The one-dimensional soft-Coulomb model of [He–He–H–H]²⁺

Four electrons on a continuous line repel by w(r) = 1/√(r² + 1), in atomic units. Fixed nuclei of charges 2, 2, 1 and 1 at x = −3, −1, 1 and 3 attract each with v(x) = −2/√((x + 3)² + 1) − 2/√((x + 1)² + 1) − 1/√((x − 1)² + 1) − 1/√((x − 3)² + 1). E is the lowest singlet, and E′ the second singlet. Nuclear repulsion is not included.

Bounds, including those on v, orbital energies and Onsager's cost, are rounded outwards (lower ones down, upper ones up). Gaps and the percentage recovered come from the printed numbers.

Cutting the line at ±12 with Neumann conditions can only lower E, and v ≥ −0.546 outside. With one, two, three or four electrons out there, their repulsion dropped and the rest bounded as below, the energy is at least −7.601 − 0.546 = −8.147, −5.799 − 2 × 0.546 = −6.891, −3.233 − 3 × 0.546 = −4.871 or −4 × 0.546 = −2.184. So a lower bound for |x| < 12 holds on the whole line, up to −8.147.

At the nuclei, v(−3) = −2 − 2/√5 − 1/√17 − 1/√37 = −3.301, v(−1) = −2/√5 − 2 − 1/√5 − 1/√17 = −3.584, v(1) = −2/√17 − 2/√5 − 1 − 1/√5 = −2.827 and v(3) = −2/√37 − 2/√17 − 1/√5 − 1 = −2.261. Inside the cuts, orbitals 1 to 4 have energies of at least −3.233, −2.718, −2.303, −1.887. Dropping w gives E ≥ −2 × 3.233 − 2 × 2.718 = −11.902.

Onsager: w is positive definite, so the four electrons with countercharges 1.2, 1.2, 0.9 and 0.4 at −3, −1, 1 and 3 have energy ≥ 0, self-terms included. In place of their repulsion, v becomes −0.8/√((x + 3)² + 1) − 0.8/√((x + 1)² + 1) − 0.1/√((x − 1)² + 1) − 0.6/√((x − 3)² + 1), at a cost of ½(4 + 1.2² + 1.2² + 0.9² + 0.4²)w(0) + 2.88w(2) + 1.56w(4) + 0.48w(6) ≤ 5.671. The new levels inside the cuts give E ≥ −2 × 1.154 − 2 × 0.848 − 5.671 = −9.675, recovering 75% of w's effect (about 2.97).

A preliminary trial state gives E ≤ −8.92. Bazley's inequality w ≥ P[P(w + c)⁻¹P]⁻¹P − c holds for any projection P and shift c > 0. If P keeps the orbital products with energy under the cutoff −8.92 + 6c, all others stay at or above −8.92, and a finite matrix gives the bound. Projected singly, the pairs in the orbitals (1,1,2,2), even or odd under exchange, would trade means for harmonic means:
pair | number | ⟨w⟩ | 1/⟨1/(w + 0.1)⟩ − 0.1
(1,1) even | 1 | 0.711 | 0.643
(1,2) odd | 3 | 0.570 − 0.122 ≈ 0.448 | 0.406
(1,2) even | 1 | 0.570 + 0.122 ≈ 0.692 | 0.616
(2,2) even | 1 | 0.552 | 0.438
First order is about −11.902 + 0.711 + 3 × 0.448 + 0.692 + 0.552 ≈ −8.603. The cutoff −8.32 keeps 139 singlets and gives −8.941. The best trial state's main configurations in the first eight orbitals have these uncertified weights.
orbitals | energy | in that matrix's lowest state | in the best trial state
(1,1,2,2) | −2 × 3.233 − 2 × 2.718 = −11.902 | 0.5471 | 0.5426
(1,1,2,4) | −2 × 3.233 − 2.718 − 1.887 = −11.071 | 0.1767 | 0.1776
(1,1,2,3) | −2 × 3.233 − 2.718 − 2.303 = −11.487 | 0.1705 | 0.1714
(1,2,2,3) | −3.233 − 2 × 2.718 − 2.303 = −10.972 | 0.0626 | 0.0631
(1,1,3,3) | −2 × 3.233 − 2 × 2.303 = −11.072 | 0.0133 | 0.0130
(1,2,3,3) | −3.233 − 2.718 − 2 × 2.303 = −10.557 | 0.0071 | 0.0076
(1,2,3,4) | −3.233 − 2.718 − 2.303 − 1.887 = −10.141 | 0.0035 | 0.0037
all others | – | 0.0192 | 0.0210

Rayleigh–Ritz with walls at ±12 gives upper bounds, and gaps are relative to w's effect, 2.97.
c | cutoff | Neumann states | lower | upper | gap | time
0.1 | −8.32 | 139 | −8.9404 | −8.9307 | 0.33% | 0.20 s
0.3 | −7.12 | 432 | −8.9350 | −8.9316 | 0.11% | 0.38 s
0.5 | −5.92 | 1108 | −8.9334 | −8.9320 | 0.047% | 1.5 s
With fewer states, Neumann cuts at ±5 give −8.978 inside but only −9.286 outside, and walls there give −8.890. Neumann cuts at ±7 give −8.936 inside and −8.639 outside, and walls there give −8.931. Altogether −8.9334 ≤ E ≤ −8.9320.

The same method encloses the other state.
state | bound without w (inside the cuts) | main orbitals and weight | lower | upper | minus E
second singlet | −11.487 | (1,1,2,3), 30% | −8.5921 | −8.5907 | [0.3399, 0.3427]

Moving the four nuclei gives:
spacings | nuclear repulsion | that plus E | E′ − E
1, 1, 1 | 7w(1) + 4w(2) + 2w(3) = 7.3711 | [−3.6451, −3.6425] | [0.6185, 0.6267]
1.5, 1.5, 1.5 | 7w(1.5) + 4w(3) + 2w(4.5) = 5.5817 | [−4.3035, −4.2992] | [0.4671, 0.4756]
2, 2, 2 | 7w(2) + 4w(4) + 2w(6) = 4.42944 | [−4.5040, −4.5025] | [0.3399, 0.3427]
2.5, 2.5, 2.5 | 7w(2.5) + 4w(5) + 2w(7.5) = 3.6485 | [−4.5342, −4.5314] | [0.2333, 0.2414]
3.5, 3.5, 3.5 | 7w(3.5) + 4w(7) + 2w(10.5) = 2.6784 | [−4.4736, −4.4692] | [0.1062, 0.1177]
So along this path the total has a local minimum between (2, 2, 2) and (3.5, 3.5, 3.5).